Ising triangle of three spins with a uniform cavity mode

With Pauli matrices X, Y, Z, and no cut-off on the quanta, whose energy is the unit,
H = h + a†a + gV(a + a†), g = 0.5,
h = Z₁ + Z₂ + Z₃ + 0.5(Z₁Z₂ + Z₁Z₃ + Z₂Z₃),
V = X₁ + X₂ + X₃.
Enclose the lowest energy E.

Bounds, which may include a small safety margin, are rounded outwards (lower ones down, upper ones up). Gaps come from the printed numbers.

h has the lowest level −1.500. With |A|² = A†A, dropping |a + gV|² leaves h − 0.25V² ≥ −3.356, where
V² = 3 + 2(X₁X₂ + X₁X₃ + X₂X₃).
The bound ignores the commutators
C = [h, V] = 2i(Y₁ + Y₂ + Y₃) + i(Y₁Z₂ + Z₁Y₂ + Y₁Z₃ + Z₁Y₃ + Y₂Z₃ + Z₂Y₃),
D = [V, C] = −4(Z₁ + Z₂ + Z₃) + 4(Y₁Y₂ − Z₁Z₂ + Y₁Y₃ − Z₁Z₃ + Y₂Y₃ − Z₂Z₃),
C†C = 18 + 8(Z₁ + Z₂ + Z₃) + 2(X₁X₂ + Z₁Z₂ + X₁X₃ + Z₁Z₃ + X₂X₃ + Z₂Z₃) + 10(Y₁Y₂ + Y₁Y₃ + Y₂Y₃) + 8(Y₁Y₂Z₃ + Y₁Z₂Y₃ + Z₁Y₂Y₃).

Eigenstates have ⟨[H, Va]⟩ = ⟨(C − V)a − gV²⟩ = 0. Adding cg times this and its adjoint turns the square into |a + g(1 − c)V − gcC|², and leaves h − g²[(1 + c²)V² − c(1 − c)D + c²C†C]. Its lowest level, a lower bound on E for any c, is at least −3.206 at c = 0.05, −3.098 at 0.1, −3.028 at 0.15, −3.181 at 0.2 and −3.396 at 0.25 (near the best of eleven values tried, 10 ms in all). For c = 0.15 the operator is
h − 0.255625V² + 0.031875D − 0.005625C†C = −0.868125 + 0.8275(Z₁ + Z₂ + Z₃) − 0.5225(X₁X₂ + X₁X₃ + X₂X₃) + 0.07125(Y₁Y₂ + Y₁Y₃ + Y₂Y₃) + 0.36125(Z₁Z₂ + Z₁Z₃ + Z₂Z₃) − 0.045(Y₁Y₂Z₃ + Y₁Z₂Y₃ + Z₁Y₂Y₃).

The adiabatic bound works with the coordinate q = (a + a†)/2 instead. The zero-point energy of an oscillator of frequency κ gives a†a ≥ (1 − κ²)q² − (1 − κ)/2, and what is left can be minimized at each q. The lowest level of h + qV is concave in q, so it lies above its chords, and its slope is at most 3 in size. At q = 0, ±0.25, …, ±1.75 it is at least −1.501, −1.987, −2.553, −3.166, −3.811, −4.478, −5.16, −5.853. With κ = 0.15 the worst piece is −1.068 − 2.728q + 0.9775q² − 0.425, at q ≈ 1.395, so E ≥ −3.397. A finer and wider grid gives −3.395 at κ = 0.15, and a coherent state at q = 1.375 gives E ≤ −2.925.

Ritz gives −2.214 with 1 quantum, −2.562 with 2, −2.868 with 4 and −2.9560 with 8. From below, E ≥ x if every 8×8 pivot Fₙ = h + n − x − (n + 1)g²VFₙ₊₁⁻¹V is positive, where a completed square shows Fₙ ≥ n/2 for large n. With that and Ritz at 25 quanta, E is in [−2.9570851, −2.9570850] (50 ms). Relative to the shift from h's level (≈ 1.46) the gaps are 27% (square), 4.9% (commutator) and 30% (adiabatic).

uncertified means | h | V² | D | C†C
lowest level at c = 0 | −1.41 | 7.77 | 13.75 | 9.81
at c = 0.15 | −1.34 | 8.01 | 12.69 | 7.90
Ritz state, with ⟨a†a⟩ ≈ 1.8 | −1.09 | 7.86 | 6.00 | 16.04

As g varies, with the lower bounds on the left:
g | square | commutator (c) | adiabatic (κ) | E | coherent state
0.125 | −1.610 | −1.585 (0.2) | −1.749 (0.75) | [−1.569, −1.568] | −1.549
0.25 | −1.945 | −1.844 (0.2) | −2.090 (0.45) | [−1.791, −1.790] | −1.737
0.375 | −2.521 | −2.300 (0.2) | −2.604 (0.25) | [−2.223, −2.222] | −2.169
0.5 | −3.356 | −3.028 (0.15) | −3.395 (0.15) | [−2.958, −2.957] | −2.925
0.75 | −5.875 | −5.614 (0.05) | −5.939 (0.05) | [−5.463, −5.462] | −5.451
1 | −9.583 | −9.309 (0.05) | −9.741 (0.05) | [−9.249, −9.248] | −9.241